Order of two Bloch levels at X in a rectangular lattice with plane group pm

A particle in the infinite continuum has H = −∇² + V, with

V = 0.2 C₁ + 0.2 C₂ − 0.3 C₃ + 0.3 C₄
C₁ = cos x
C₂ = cos y
C₃ = sin y
C₄ = cos x cos y

The coordinates are the phases bᵢ·r of the cell's reciprocal basis, so ∇² = ∂x² + 1.5∂y², with energies in units of ħ²b₁²/2m. Reciprocal vectors G = (h, j) have integer entries, and |G|² = h² + 1.5j².

At Bloch vector k = (1/2, 0), sector A is even under (x, y) → (−x, y). Sector B is odd under (−x, y). Bound their lowest levels, E_A and E_B, and Δ = E_B − E_A.

Bounds are rounded outwards (lower ones down, upper ones up). Percentages, and bounds on Δ for this V, come from the printed numbers.

Term by term V ≥ −(0.2×1 + 0.2×1 + 0.3×1 + 0.3×1) = −1, and subdividing the cell proves V ≥ v = −0.517.

Sector A has symmetrized waves of kinetic energy 0.25, 1.75, 1.75, …, of which eight are needed.

function | kinetic energy t | mean square
f₁ = cos(x/2) | 0.25 | 1/2
f₂ = cos(x/2) cos y | 1.75 | 1/4
f₃ = cos(x/2) sin y | 1.75 | 1/4
f₄ = cos(3x/2) | 2.25 | 1/2
f₅ = cos(3x/2) cos y | 3.75 | 1/4
f₆ = cos(x/2) cos 2y | 6.25 | 1/4
f₇ = cos(x/2) sin 2y | 6.25 | 1/4
f₈ = cos(3x/2) cos 2y | 8.25 | 1/4

C₁f₁ = (1/2) f₁ + (1/2) f₄
C₂f₁ = f₂
C₃f₁ = f₃
C₄f₁ = (1/2) f₂ + (1/2) f₅
Vf₁ = 0.1 f₁ + 0.35 f₂ − 0.3 f₃ + 0.1 f₄ + 0.15 f₅
C₁f₂ = (1/2) f₂ + (1/2) f₅
C₂f₂ = (1/2) f₁ + (1/2) f₆
C₃f₂ = (1/2) f₇
C₄f₂ = (1/4) f₁ + (1/4) f₄ + (1/4) f₆ + (1/4) f₈
Vf₂ = 0.175 f₁ + 0.1 f₂ + 0.075 f₄ + 0.1 f₅ + 0.175 f₆ − 0.15 f₇ + 0.075 f₈

So f₁ has energy θ = 0.25 + 0.1 = 0.35, and squared couplings (after normalization) w₂ = 0.35²/2 = 0.06125, w₃ = 0.3²/2 = 0.045, w₄ = 0.1² = 0.01 and w₅ = 0.15²/2 = 0.01125. Orthogonal to f₁ and f₂, H ≥ t + v ≥ 1.75 − 0.517 = 1.233. So E = 0.257 is a lower bound if the Schur complement of H − E on f₁ and f₂ is nonnegative. Each other function lowers that by at most the product of its couplings over t + v − E, which leaves 1/2 × [[a, b], [b, c]], with
a = 0.093 − 0.045/0.976 − 0.01/1.476 − 0.01125/2.976 ≥ 0.0363
c = 0.7965 − 0.005625/1.476 − 0.005/2.976 − 0.0265625/5.476 − 0.0028125/7.476 ≥ 0.7857
|b| = |0.175 − 0.0075/1.476 − 0.0075/2.976| ≤ 0.1674
As a > 0 and ac ≥ b², E_A ≥ 0.257. From above, f₁ + u f₂ has energy (0.35 + 0.35 u + 0.925 u²)/(1 + 0.5 u²), and u = −0.23 gives E_A ≤ 0.311.

Sector B starts at t = 0.25, 1.75, 1.75, …, of which nine are needed.

function | t | mean square
g₁ = sin(x/2) | 0.25 | 1/2
g₂ = sin(x/2) sin y | 1.75 | 1/4
g₃ = sin(x/2) cos y | 1.75 | 1/4
g₄ = sin(3x/2) | 2.25 | 1/2
g₅ = sin(3x/2) sin y | 3.75 | 1/4
g₆ = sin(3x/2) cos y | 3.75 | 1/4
g₇ = sin(x/2) sin 2y | 6.25 | 1/4
g₈ = sin(x/2) cos 2y | 6.25 | 1/4
g₉ = sin(3x/2) sin 2y | 8.25 | 1/4

C₁g₁ = −(1/2) g₁ + (1/2) g₄
C₂g₁ = g₃
C₃g₁ = g₂
C₄g₁ = −(1/2) g₃ + (1/2) g₆
Vg₁ = −0.1 g₁ − 0.3 g₂ + 0.05 g₃ + 0.1 g₄ + 0.15 g₆
C₁g₂ = −(1/2) g₂ + (1/2) g₅
C₂g₂ = (1/2) g₇
C₃g₂ = (1/2) g₁ − (1/2) g₈
C₄g₂ = −(1/4) g₇ + (1/4) g₉
Vg₂ = −0.15 g₁ − 0.1 g₂ + 0.1 g₅ + 0.025 g₇ + 0.15 g₈ + 0.075 g₉

Here θ = 0.25 − 0.1 = 0.15, and w₂ = 0.3²/2 = 0.045, w₃ = 0.05²/2 = 0.00125, w₄ = 0.1² = 0.01 and w₆ = 0.15²/2 = 0.01125. Keeping g₁ and g₂, with E = 0.1097 below 1.75 − 0.517:
a = 0.0403 − 0.00125/1.1233 − 0.01/1.6233 − 0.01125/3.1233 ≥ 0.02942
c = 0.77015 − 0.005/3.1233 − 0.0115625/5.6233 − 0.0028125/7.6233 ≥ 0.76612
b = −0.15
As a > 0 and ac ≥ b², E_B ≥ 0.1097. From above, g₁ + u g₂ has energy (0.15 − 0.3 u + 0.825 u²)/(1 + 0.5 u²), and u = 0.2 gives E_B ≤ 0.1206.

So far −0.2013 ≤ Δ ≤ −0.1364, which already puts B lower. Now let P project on a sector's n functions of least kinetic energy, listed above or not. Ritz's upper bound ignores the rest. Schur's lower bound keeps the couplings to them, but lowers V to −0.517 among them. Aronszajn's lowers W = V + 0.517 ≥ 0 to WP(PWP)⁻¹PW, and also bounds the second level, which Temple's inequality needs.

sector | n | Ritz (upper) | Schur | Aronszajn | Temple | (upper − best lower)/splitting | time
A | 1 | 0.350 | 0.233 | 0.250 | 0.205 | 61% | 4 ms
A | 3 | 0.2823 | 0.2744 | 0.2746 | 0.2700 | 4.7% | 5 ms
A | 9 | 0.276367 | 0.276311 | 0.276312 | 0.276100 | 0.034% | 7 ms
A | 20 | 0.27631527 | 0.27631520 | 0.27631520 | 0.27631462 | 4.3×10⁻⁵% | 7 ms
B | 1 | 0.150 | 0.099 | 0.104 | 0.087 | 28% | 5 ms
B | 3 | 0.1198 | 0.1104 | 0.1109 | 0.1057 | 5.4% | 5 ms
B | 9 | 0.112601 | 0.112564 | 0.112565 | 0.112422 | 0.022% | 5 ms
B | 20 | 0.11256699 | 0.11256696 | 0.11256696 | 0.11256678 | 1.8×10⁻⁵% | 7 ms

Hence −0.16374831 ≤ Δ ≤ −0.16374821, and B is lower. Among all the levels at this k (uncertified), E_A is band 2 and E_B is band 1.

First-order perturbation theory gives Δ = −0.2. Second order gives 0.35 − 0.10625/1.5 − 0.01/2 − 0.01125/3.5 ≈ 0.27095 for A, which is provably too low, by about 3.3% of |Δ|. For B it gives 0.15 − 0.04625/1.5 − 0.01/2 − 0.01125/3.5 ≈ 0.11095, which is provably too low, by about 0.99% of |Δ|.

With λV in place of V, the two unrounded second-order sums predict Δ ≈ −0.2 λ + 0.04 λ².

λ | predicted | certified Δ
−1 | 0.240 | [0.239, 0.240]
0.25 | −0.0475 | [−0.0476, −0.0475]
0.5 | −0.0900 | [−0.0904, −0.0903]
1 | −0.160 | [−0.164, −0.163]
2 | −0.240 | [−0.278, −0.277]
4 | −0.160 | [−0.461, −0.460]